Overlapping pair projectors on a sawtooth ring of three triangles

Each site has d states, and Pᵢⱼ projects two sites on the pair state (i,j) = Σₖ|kk⟩/√d. Enclose the lowest eigenvalue E₀ of
  (a) H = −2P₁₂ − P₁₃ − P₁₅ − 2P₁₆ − 2P₂₃ − 2P₃₄ − P₃₅ − 2P₄₅ − 2P₅₆, with d = 3
  (b) H = −2P₁₂ − P₁₃ − P₁₅ − 3P₁₆ − 3P₂₃ − 2P₃₄ − P₃₅ − 3P₄₅ − 2P₅₆, with d = 4
  (c) H = −P₁₂ − P₁₃ − P₁₅ − P₁₆ − P₂₃ − P₃₄ − P₃₅ − P₄₅ − P₅₆, with d = 3

Bounds, including intermediate ones, are rounded outwards (lower ones down, upper ones up). Percentages come from the rounded numbers as printed.

(a) Giving each term its own lowest eigenvalue, E₀ ≥ −15. Two projectors that share a site obey PP′P = P/d², so their ranges overlap by 1/d. Divide each bond's coupling into weights w for its two ends. Around one site, Σ wP is then at most the top eigenvalue of the Gram matrix with diagonal w and other entries √(ww′)/d. That matrix is diagonal plus rank one, so a number λ, no less than any w, is at least that eigenvalue if Σ w/(dλ − (d − 1)w) ≤ 1. Split −H into the left sides of
  2P₁₂ + (1/2)P₁₃ + (1/2)P₁₅ + 2P₁₆ ≤ 2.87, as 2/4.61 + 0.5/7.61 + 0.5/7.61 + 2/4.61 ≤ 0.9991
  (1/2)P₁₃ + 2P₂₃ + 2P₃₄ + (1/2)P₃₅ ≤ 2.87, as 0.5/7.61 + 2/4.61 + 2/4.61 + 0.5/7.61 ≤ 0.9991
  (1/2)P₁₅ + (1/2)P₃₅ + 2P₄₅ + 2P₅₆ ≤ 2.87, as 0.5/7.61 + 0.5/7.61 + 2/4.61 + 2/4.61 ≤ 0.9991
So E₀ ≥ −8.61.

For an upper bound, take 2a + 2b + c with a = (1,2)(3,4)(5,6), b = (1,6)(2,3)(4,5), c = (1,2)(3,6)(4,5). Two such products, drawn together, form loops, and overlap by d^(loops − pairs). Pᵢⱼ multiplies that by 1 if i and j are an odd number of steps apart on a loop, by 1/d if an even number, and by 1/d² if on different loops. So
  ⟨a|H|a⟩ = −(6 + 9/9) = −7
  ⟨a|b⟩ = 1/9, ⟨a|H|b⟩ = −(1/9)(12 + 3/3) = −13/9
  ⟨a|c⟩ = 1/3, ⟨a|H|c⟩ = −(1/3)(8 + 1/3 + 6/9) = −3
  ⟨b|H|b⟩ = −(6 + 9/9) = −7
  ⟨b|c⟩ = 1/3, ⟨b|H|c⟩ = −(1/3)(8 + 1/3 + 6/9) = −3
  ⟨c|H|c⟩ = −(4 + 11/9) = −47/9
and ⟨H⟩ = [4·(−7) + 8·(−13/9) + 4·(−3) + 4·(−7) + 4·(−3) − 47/9]/[4 + 8·(1/9) + 4·(1/3) + 4 + 4·(1/3) + 1] = −871/113 ≤ −7.7079.

Hence −8.61 ≤ E₀ ≤ −7.7079, a gap of 15% of the trial energy's depth below the spectrum's mean (at −5/3). Numerically (uncertified) E₀ ≈ −8.1219, so the lower bound has 54% of the slack.

(b) Term by term, E₀ ≥ −18. Split −H into the left sides of
  2P₁₂ + (1/2)P₁₃ + (1/2)P₁₅ + 3P₁₆ ≤ 3.4, as 2/7.6 + 0.5/12.1 + 0.5/12.1 + 3/4.6 ≤ 0.9980
  (1/2)P₁₃ + 3P₂₃ + 2P₃₄ + (1/2)P₃₅ ≤ 3.4, as 0.5/12.1 + 3/4.6 + 2/7.6 + 0.5/12.1 ≤ 0.9980
  (1/2)P₁₅ + (1/2)P₃₅ + 3P₄₅ + 2P₅₆ ≤ 3.4, as 0.5/12.1 + 0.5/12.1 + 3/4.6 + 2/7.6 ≤ 0.9980
So E₀ ≥ −51/5 = −10.2.

For an upper bound, take 4a + b with a = (1,6)(2,3)(4,5), b = (1,2)(3,6)(4,5). So
  ⟨a|H|a⟩ = −(9 + 9/16) = −153/16
  ⟨a|b⟩ = 1/4, ⟨a|H|b⟩ = −(1/4)(11 + 1/4 + 6/16) = −93/32
  ⟨b|H|b⟩ = −(5 + 13/16) = −93/16
and ⟨H⟩ = [16·(−153/16) + 8·(−93/32) − 93/16]/[16 + 8·(1/4) + 1] = −2913/304 ≤ −9.5822.

Hence −10.2 ≤ E₀ ≤ −9.5822, a gap of 7.3% of the trial energy's depth below the spectrum's mean (at −9/8). Numerically E₀ ≈ −9.8476, so the lower bound has 57% of the slack.

(c) Term by term, E₀ ≥ −9. Split −H into the left sides of
  P₁₂ + (1/2)P₁₃ + (1/2)P₁₅ + P₁₆ ≤ 1.58, as 1/2.74 + 0.5/3.74 + 0.5/3.74 + 1/2.74 ≤ 0.9974
  (1/2)P₁₃ + P₂₃ + P₃₄ + (1/2)P₃₅ ≤ 1.58, as 0.5/3.74 + 1/2.74 + 1/2.74 + 0.5/3.74 ≤ 0.9974
  (1/2)P₁₅ + (1/2)P₃₅ + P₄₅ + P₅₆ ≤ 1.58, as 0.5/3.74 + 0.5/3.74 + 1/2.74 + 1/2.74 ≤ 0.9974
So E₀ ≥ −4.74.

For an upper bound, take 2a + 2b + c with a = (1,2)(3,4)(5,6), b = (1,6)(2,3)(4,5), c = (1,2)(3,5)(4,6). So
  ⟨a|H|a⟩ = −(3 + 6/9) = −11/3
  ⟨a|b⟩ = 1/9, ⟨a|H|b⟩ = −(1/9)(6 + 3/3) = −7/9
  ⟨a|c⟩ = 1/3, ⟨a|H|c⟩ = −(1/3)(4 + 1/3 + 4/9) = −43/27
  ⟨b|H|b⟩ = −(3 + 6/9) = −11/3
  ⟨b|c⟩ = 1/9, ⟨b|H|c⟩ = −(1/9)(6 + 3/3) = −7/9
  ⟨c|H|c⟩ = −(2 + 7/9) = −25/9
and ⟨H⟩ = [4·(−11/3) + 8·(−7/9) + 4·(−43/27) + 4·(−11/3) + 4·(−7/9) − 25/9]/[4 + 8·(1/9) + 4·(1/3) + 4 + 4·(1/9) + 1] = −1291/315 ≤ −4.0984.

Hence −4.74 ≤ E₀ ≤ −4.0984, a gap of 21% of the trial energy's depth below the spectrum's mean (at −1). Numerically E₀ ≈ −4.5283, so the upper bound has 67% of the slack.